Contact forces on a line: energy bounds for AAB, AAAB, AAAAB and AAAAAB with masses 6 : 1

Particles on a continuous line, at zero total momentum, have H = Σpᵢ²/2mᵢ − Σgᵢⱼ δ(xᵢ − xⱼ), with ħ = 1, masses m_A = 6 and m_B = 1, and couplings g_AA = 1 and g_AB = 1. Like particles are bosons. Bound the bottom E of the spectrum of AAB, AAAB, AAAAB and AAAAAB, and test its stability.

Bounds given as decimals are rounded outwards (lower ones down, upper ones up), and decimal values of ε down. Percentages come from the printed numbers.

Pairs. If the kinetic energy is shared out as Σaᵢⱼpᵢⱼ², with pᵢⱼ conjugate to xᵢ − xⱼ, each attractive pair contributes at least −g²/4a. With μ the reduced mass, the naive a = 1/[2μ(N − 1)], for N particles, drops the pairs' overall motion, and Hall and Post's a = (mᵢ + mⱼ)/(2μΣm) does not. Their optimized version also mixes spectators' momenta into each pᵢⱼ (particles are numbered alphabetically). Percentages are gaps to the best upper bound, relative to its size.
For AAB, the attractive pairs AA and AB get a = (1/12, 7/24) and E ≥ −3 + 2 × (−6/7) = −33/7 (58%), or a = (2/13, 49/156) and E ≥ −13/8 + 2 × (−39/49) ≥ −3.217 (7.8%). With p₁₂ = (p₁ − p₂)/2 and p₁₃ = (p₁ − p₃)/2 + (3/8)p₂, the shares can be a = (0.15703, 0.30814), rounded down, and E ≥ −3.215 (7.8%).
For AAAB, the attractive pairs AA and AB get a = (1/18, 7/36) and E ≥ 3 × (−9/2) + 3 × (−9/7) = −243/14 (89%), or a = (2/19, 49/228) and E ≥ 3 × (−19/8) + 3 × (−57/49) ≥ −10.615 (16%). With p₁₂ = (p₁ − p₂)/2 and p₁₄ = (p₁ − p₄)/2 + (3/8)(p₂ + p₃), the shares can be a = (0.10674, 0.20936), rounded down, and E ≥ −10.609 (16%).
For AAAAB, the attractive pairs AA and AB get a = (1/24, 7/48) and E ≥ 6 × (−6) + 4 × (−12/7) = −300/7 (109%), or a = (2/25, 49/300) and E ≥ 6 × (−25/8) + 4 × (−75/49) ≥ −24.88 (22%). With p₁₂ = (p₁ − p₂)/2 and p₁₅ = (p₁ − p₅)/2 + (3/8)(p₂ + p₃ + p₄), the shares can be a = (0.080856, 0.15854), rounded down, and E ≥ −24.86 (21%).
For AAAAAB, the attractive pairs AA and AB get a = (1/30, 7/60) and E ≥ 10 × (−15/2) + 5 × (−15/7) = −600/7 (123%), or a = (2/31, 49/372) and E ≥ 10 × (−31/8) + 5 × (−93/49) ≥ −48.24 (26%). With p₁₂ = (p₁ − p₂)/2 and p₁₆ = (p₁ − p₆)/2 + (3/8)(p₂ + p₃ + p₄ + p₅), the shares can be a = (0.065072, 0.12757), rounded down, and E ≥ −48.22 (26%).

Orderings. Cut space into the orderings of the particles, and split each contact's g into shares y and y′ for the two orderings that meet there. In one ordering, give the particles numbers u that step up by y from left to right. Completing the squares |∂ᵢΨ + 2mᵢuᵢΨ|², with Σmu shifted to 0, absorbs those shares and leaves the energy ε = −2[Σmu² − (Σmu)²/Σm], so E ≥ min ε. One choice is y = g/2. Another is Barta's, 2mᵢuᵢ = −∂ᵢ ln ψ for ψ = exp(−Σκᵢⱼ|xᵢ − xⱼ|) with κ = μg, and then ε is ψ's local energy. Mirror images are counted together.
For AAB, κ = 3 (AA) and 6/7 (AB).
ordering | ε for y = g/2 | 2mu from ψ | its ε
AAB | −33/13 | −27/7, 15/7, 12/7 | −303/98
ABA | −6 | −27/7, 0, 27/7 | −243/98
Halving is limited by ABA, where u = (0, 1/2, 1) and E ≥ −2[25/4 − (13/2)²/13] = −6 (101%). Barta's choice is limited by AAB, and gives E ≥ −303/98 (3.6%).
For AAAB, κ = 3 (AA) and 6/7 (AB).
ordering | ε for y = g/2 | 2mu from ψ | its ε
AAAB | −150/19 | −48/7, −6/7, 36/7, 18/7 | −465/49
AABA | −270/19 | −48/7, −6/7, 6/7, 48/7 | −405/49
Halving is limited by AABA, where u = (0, 1/2, 1, 3/2) and E ≥ −2[16 − 13²/19] = −270/19 (55%). Barta's choice is limited by AAAB, and gives E ≥ −465/49 (3.6%).
For AAAAB, κ = 3 (AA) and 6/7 (AB).
ordering | ε for y = g/2 | 2mu from ψ | its ε
AAAAB | −18 | −69/7, −27/7, 15/7, 57/7, 24/7 | −1035/49
AAABA | −27 | −69/7, −27/7, 15/7, 12/7, 69/7 | −135/7
AABAA | −30 | −69/7, −27/7, 0, 27/7, 69/7 | −915/49
Halving is limited by AABAA, where u = (0, 1/2, 1, 3/2, 2) and E ≥ −2[40 − 25²/25] = −30 (47%). Barta's choice is limited by AAAAB, and gives E ≥ −1035/49 (3.2%).
For AAAAAB, κ = 3 (AA) and 6/7 (AB).
ordering | ε for y = g/2 | 2mu from ψ | its ε
AAAAAB | −1065/31 | −90/7, −48/7, −6/7, 36/7, 78/7, 30/7 | −1935/49
AAAABA | −1425/31 | −90/7, −48/7, −6/7, 36/7, 18/7, 90/7 | −1815/49
AAABAA | −1605/31 | −90/7, −48/7, −6/7, 6/7, 48/7, 90/7 | −1755/49
Halving is limited by AAABAA, where u = (0, 1/2, 1, 3/2, 2, 5/2) and E ≥ −2[285/4 − (75/2)²/31] = −1605/31 (35%). Barta's choice is limited by AAAAAB, and gives E ≥ −1935/49 (2.8%).

Best shares. Maximizing min ε, with y + y′ ≥ g at each contact, is a convex problem, whose solution is rounded here. The last column compares its multipliers with the orderings' probabilities in the best one-term trial state shown below, each rounded so that they add up to 1. For AAB:
ordering | y | ε | probability
AAB | 0.5, 0.647 | −2.986 | 0.836 / 0.821
ABA | 0.353, 0.353 | −2.991 | 0.164 / 0.179
So E ≥ −2.991, and with six decimals in y, E ≥ −2.9863 (0.11%, 0.04 s).
For AAAB:
ordering | y | ε | probability
AAAB | 0.5, 0.5, 0.794 | −9.173 | 0.751 / 0.734
AABA | 0.5, 0.5, 0.206 | −9.165 | 0.249 / 0.266
So E ≥ −9.173, and with six decimals in y, E ≥ −9.1705 (0.077%, 0.01 s).
For AAAAB:
ordering | y | ε | probability
AAAAB | 0.5, 0.5, 0.5, 0.94 | −20.49 | 0.695 / 0.669
AAABA | 0.5, 0.5, 0.647, 0.06 | −20.49 | 0.215 / 0.233
AABAA | 0.5, 0.353, 0.353, 0.5 | −20.46 | 0.090 / 0.098
So E ≥ −20.49, and with six decimals in y, E ≥ −20.481 (0.054%, 0.02 s).
For AAAAAB:
ordering | y | ε | probability
AAAAAB | 0.5, 0.5, 0.5, 0.5, 1.085 | −38.42 | 0.654 / 0.627
AAAABA | 0.5, 0.5, 0.5, 0.793, −0.085 | −38.44 | 0.195 / 0.209
AAABAA | 0.5, 0.5, 0.5, 0.207, 0.5 | −38.41 | 0.151 / 0.164
So E ≥ −38.44, and with six decimals in y, E ≥ −38.418 (0.042%, 0.02 s).

Upper bounds. The state exp(−Σ c × gap between neighbours) is continuous if each rate c depends only on the two groups that the gap separates, and an ordering then has weight Π1/c, as does its mirror image.
For AAB, ψ has c = 27/7 (A|AB) and 12/7 (B|AA), and the weighted mean of its ε gives E ≤ −2.980. Rates (3.9, 1.7) give −2.9817, and a sum of six such terms gives −2.9831 (0.1 s).
For AAAB, ψ has c = 48/7 (A|AAB), 18/7 (B|AAA) and 54/7 (AA|AB), and the weighted mean of its ε gives E ≤ −705/77. Rates (6.9, 2.5, 7.8) give −9.1601, and a sum of six such terms gives −9.1634 (0.6 s).
For AAAAB, ψ has c = 69/7 (A|AAAB), 24/7 (B|AAAA), 96/7 (AA|AAB) and 81/7 (AB|AAA), and the weighted mean of its ε gives E ≤ −225/11. A sum of six such terms gives −20.470 (1.7 s).
For AAAAAB, ψ has c = 90/7 (A|AAAAB), 30/7 (B|AAAAA), 138/7 (AA|AAAB), 108/7 (AB|AAAA) and 144/7 (AAA|AAB), and the weighted mean of its ε gives E ≤ −2955/77. A sum of six such terms gives −38.402 (1.3 s).

Result. The same method bounds the fragments, whose energies are the break-up thresholds. For AAB, −2.9863 ≤ E ≤ −2.9831. The thresholds obey E(AA) ≥ −3/2 and E(AB) ≥ −3/7, so AAB is stable by at least 1.4. For AAAB, −9.1705 ≤ E ≤ −9.1634. The thresholds obey E(AAA) ≥ −6.0000, E(AAB) ≥ −2.9863 and E(AB) + E(AA) ≥ −1.9286, so AAAB is stable by at least 3.1. For AAAAB, −20.481 ≤ E ≤ −20.470. The thresholds obey E(AAAA) ≥ −15.000, E(AAAB) ≥ −9.171, E(AAA) + E(AB) ≥ −6.429 and E(AAB) + E(AA) ≥ −4.487, so AAAAB is stable by at least 5.4. For AAAAAB, −38.418 ≤ E ≤ −38.402. The thresholds obey E(AAAAA) ≥ −30.000, E(AAAAB) ≥ −20.481, E(AAAA) + E(AB) ≥ −15.429 and E(AAAB) + E(AA) ≥ −10.671, and the rest are no lower than the last, so AAAAAB is stable by at least 8.4.